The spin of five strongly repelling electrons on a seven-site cluster with 12 bonds

The seven sites have one orbital each, and the 12 bonds are 1–2–3–4–5, 6–7, 1–3, 1–5, 1–6, 2–4, 2–5, 2–6 and 4–6. The Hamiltonian is H = −t Σ hᵢⱼ + U Σ nᵢ↑nᵢ↓, where hᵢⱼ = Σσ (c†ᵢσ cⱼσ + h.c.) hops along a bond. Here t = −1, so energies are in units of |t|.

This finite Hubbard model holds five electrons, and E(S) is its lowest energy with total spin S. Which spin does the ground state have at large U, and from which U on can that be proved?

Each U that suffices for the proof is rounded up, as are bounds marked ≤. Ratios come from the printed numbers.

The one-electron levels are −2.5652, −1.3039, −0.7604, 0 (twice), 0.8272 and 3.8023. The fully polarized state fills the lowest five, for an energy of −4.6295 at any U. Let T be the hopping, P project on states with no doubly occupied site, and Q = 1 − P. At U = ∞ only PTP is left.

S | multiplets in P | in Q | lowest of T | lowest of PTP
1/2 | 105 | 385 | −8.4986 | −4.6306
3/2 | 84 | 140 | −7.1947 | −4.6600
5/2 | 21 | 0 | −4.6295 | −4.6295

The quartet wins at U = ∞, and since that state feels no repulsion, its energy E* ≈ −4.6600 is an upper bound at every U. For another spin, let γ be the height of PTP above E*, and κ the depth of T below E*, so that Q(H − E*)Q ≥ U − κ. With B = QTP, the Schur complement shows that this spin lies above E* once U > κ + ‖B(PTP − E*)⁻¹B†‖, and more crudely once U > κ + ‖B‖²/γ. For S = 1/2 the crude value is about 3.8386 + 23.50/0.0294. Keeping all of QHQ gives the exact U at which the spin passes E*. Each value is rounded up and verified (0.1 s in all), and covers every larger U. S = 5/2 has no states in Q, and stays above E*.

S | κ | γ | ‖B‖² | U that suffices: crude | with the resolvent | with all of QHQ
1/2 | 3.8386 | 0.0294 | 23.50 | 804 | 207 | 201

So the ground state is a quartet for every U ≥ 201. The crude test asks for 4.0 times that, and the resolvent for 1.03 times. The quartet's own energy is lower at finite U, and an upper bound found at one U holds for all smaller U. Using it in place of E* extends the proof a step at a time.

from U | E(3/2) ≤ | first other spin to reach it | proved down to U
201 | −4.6915 | 1/2 | 96.5
96.5 | −4.7255 | 1/2 | 61.7
61.7 | −4.7621 | 1/2 | 44.4
44.4 | −4.8013 | 1/2 | 34
34 | −4.8437 | 1/2 | 27.2
27.2 | −4.8884 | 1/2 | 22.3
22.3 | −4.9368 | 1/2 | 18.7
18.7 | −4.9875 | 1/2 | 16

Together these prove S = 3/2 for all U ≥ 16, where we stop. Uncertified values of E(S) − E*, for the spins that depend on U, are:

U | S = 1/2 | S = 3/2
10 | −0.531 | −0.583
20 | −0.257 | −0.307
50 | −0.087 | −0.126
100 | −0.029 | −0.063
200 | −0.00006 | −0.032
500 | 0.018 | −0.013
1000 | 0.023 | −0.006

Other electron numbers N < 7 go the same way. Near ties at U = ∞ are left undecided.

N | E* | other S | κ | γ | ‖B‖² | U with the resolvent | with all of QHQ
2 | −4.2139 (S = 0) | 1 | −0.3448 | 0.3448 | 0.00 | 0 | 0
3 | −5.1290 (S = 1/2) | 3/2 | −0.4995 | 0.4995 | 0.00 | 0 | 0
4 | −5.4237 (S = 1) | 0 | 2.3145 | 0.0789 | 22.00 | 84.4 | 78.9
4 | the same | 2 | −0.7942 | 0.7942 | 0.00 | 0 | 0
6 | −3.802 (S = 2 or 3, within 0.01) | – | – | – | – | – | –